Nine strictly correlated electrons in an exponential dot with a dome-shaped core

In the continuous plane, nine electrons have a density ρ that is the sum of a part ∝ (1 − r²/4) for r < 2, holding 6, and a part ∝ exp(−2r/3), holding 3. Pairs at distance d repel with w = 1/d. V is the least mean repulsion of any plan, a joint distribution of the 9 positions with density ρ.

Bounds on V are rounded outwards (lower ones down, upper ones up), and percentages come from the printed numbers unless stated otherwise.

A first bound uses only ∫r²ρ = 6·(4/3) + 3·13.5 = 48.5. As Σ_{i<j} d² = 9Σ|r_i|² − |Σr_i|², the mean d² of the 36 pairs is at most (1/4)·48.5 = 12.125, and since w is falling and convex in d², V is at least 36 times w at that d²: V ≥ 10.3.

Upper bounds. The mean number N(r) within r is 1, 2, … at r = 0.541, 0.785, 0.989, 1.18, 1.37, 1.58, 1.89, 3.43. Cut ρ into 1800 thin annuli of equal weight, deal them into 200 equally likely configurations, optimize each one's angles and rotate it at random. Placing electrons at N(r) = t, 1 + t, 2 + t, … for 0 < t < 1 gives V ≤ 18.642, the zigzag t, 2 − t, 2 + t, 4 − t, 4 + t, … gives 18.550, and annealing the deal gives 18.528 (4 s).

Lower bounds. Suppose w ≥ g = u(r) + u(r′) + Σ_{l≤L} K_l(r, r′) cos lθ at all radii and mutual angles θ, where each kernel K_l is positive semidefinite. Summed over all pairs and self-pairs, its term is a sum of squared multipole moments, which average at least those of ρ (zero for l > 0). So V ≥ 8∫ρu + ½∬ρρK₀ − ½Σ∫ρK_l(r, r). A semidefinite program finds g in 18 radial splines, and interval arithmetic checks it everywhere, lowering it slightly where needed. Gaps to the best plan are relative to its repulsion:
L | unknowns | V ≥ | gap | time | g at r = r′ = 1.3
0 | 171 | 13.992 | 24% | 5 s | 0.384
1 | 342 | 17.284 | 6.7% | 8 s | 0.539 + 0.214 cos θ
2 | 513 | 18.206 | 1.7% | 9 s | 0.624 + 0.331 cos θ + 0.091 cos 2θ
3 | 684 | 18.455 | 0.39% | 16 s | 0.674 + 0.405 cos θ + 0.143 cos 2θ + 0.040 cos 3θ
4 | 855 | 18.484 | 0.24% | 16 s | 0.697 + 0.439 cos θ + 0.170 cos 2θ + 0.058 cos 3θ + 0.013 cos 4θ
6 | 1197 | 18.485 | 0.23% | 19 s | 0.697 + 0.439 cos θ + 0.170 cos 2θ + 0.058 cos 3θ + 0.013 cos 4θ
Terms of g under 0.0005 in size are left out.

So 18.485 ≤ V ≤ 18.528. What follows is uncertified. In the best plan, multipole fluctuations account for 3% of the unrounded gap (l = 0), 5% (l = 1), 4% (l = 2) and 7% (l = 3). The rest is any other l, w − g on the plan's pairs, and discretization.

The bound's derivative approximates the Kantorovich potential v = δV/δρ; a trap −v would balance the repulsion. The last three columns are averages over the best plan, for an electron at r and for the count within r:
r | N(r) | ρ | v − v(6.6) | r² × outward force | distance to nearest neighbour | count's variance
0.24 | 0.21 | 1.1 | 5.52 | 0.04 | 0.99 | 0.16
0.41 | 0.59 | 1.1 | 5.38 | 0.19 | 1.0 | 0.24
0.66 | 1.45 | 0.99 | 5.03 | 0.75 | 1.0 | 0.25
0.86 | 2.35 | 0.90 | 4.66 | 1.49 | 1.0 | 0.47
1 | 3.06 | 0.83 | 4.37 | 2.12 | 1.0 | 0.21
1.2 | 4.12 | 0.71 | 3.94 | 3.12 | 1.1 | 0.35
1.4 | 5.16 | 0.57 | 3.51 | 4.08 | 1.1 | 0.74
1.5 | 5.64 | 0.50 | 3.31 | 4.47 | 1.2 | 0.41
1.8 | 6.80 | 0.25 | 2.74 | 5.39 | 1.3 | 0.21
2.6 | 7.55 | 0.037 | 1.71 | 6.68 | 1.9 | 0.29
4.5 | 8.40 | 0.011 | 0.550 | 7.58 | 3.6 | 0.24
6.6 | 8.80 | 0.0026 | 0 | 7.89 | 5.6 | 0.16

How closely the rounded series for g follow w at r = r′ = 1.3:
θ | w | L = 1 | L = 2 | L = 4 | L = 6
15° | 2.947 | 0.746 | 1.023 | 1.316 | 1.316
30° | 1.486 | 0.724 | 0.956 | 1.156 | 1.156
45° | 1.005 | 0.690 | 0.858 | 0.953 | 0.953
60° | 0.769 | 0.646 | 0.744 | 0.767 | 0.767
75° | 0.632 | 0.594 | 0.631 | 0.629 | 0.629
90° | 0.544 | 0.539 | 0.533 | 0.540 | 0.540
105° | 0.485 | 0.484 | 0.460 | 0.484 | 0.484
120° | 0.444 | 0.432 | 0.413 | 0.444 | 0.444
150° | 0.398 | 0.354 | 0.383 | 0.395 | 0.395
180° | 0.385 | 0.325 | 0.384 | 0.383 | 0.383

Each program's dual is a relaxed pair distribution. In any plan 9 + 2⟨Σ_{i<j} cos lθ⟩ is a mean square, but these distributions need to keep it nonnegative only for l ≤ L:
l | L = 1 | L = 2 | L = 4 | L = 6 | plan
1 | 0.3 | 0.3 | 0.5 | 0.5 | 0.3
2 | −54 | 2.1 | 0.8 | 0.8 | 0.8
3 | 28 | −41 | 5 | 5 | 4
4 | 61 | 38 | 4 | 4 | 1.9
5 | −19 | 4 | 7 | 7 | 3
6 | −25 | 37 | 31 | 32 | 26

Some of the plan's configurations, as radii and angles from the outermost, with their repulsion before rounding:
4.2 at 0°, 2.6 at 141°, 2.4 at 229°, 1.2 at 41°, 1.2 at 331°, 0.99 at 108°, 0.96 at 265°, 0.87 at 185°, 0.17 at 12°: repulsion 18.2
4.7 at 0°, 2.7 at 159°, 1.7 at 84°, 1.4 at 264°, 1.3 at 330°, 1.1 at 201°, 0.89 at 33°, 0.73 at 129°, 0.29 at 282°: repulsion 18.5
8.7 at 0°, 1.9 at 179°, 1.8 at 252°, 1.5 at 70°, 1.4 at 2°, 0.99 at 130°, 0.95 at 303°, 0.62 at 214°, 0.38 at 39°: repulsion 18.3
9.6 at 0°, 1.8 at 147°, 1.7 at 76°, 1.6 at 257°, 1.5 at 326°, 1.0 at 200°, 0.93 at 23°, 0.56 at 116°, 0.45 at 287°: repulsion 18.2
6.9 at 0°, 1.9 at 129°, 1.8 at 242°, 1.5 at 58°, 1.5 at 311°, 1.0 at 184°, 0.82 at 6°, 0.55 at 106°, 0.51 at 263°: repulsion 18.5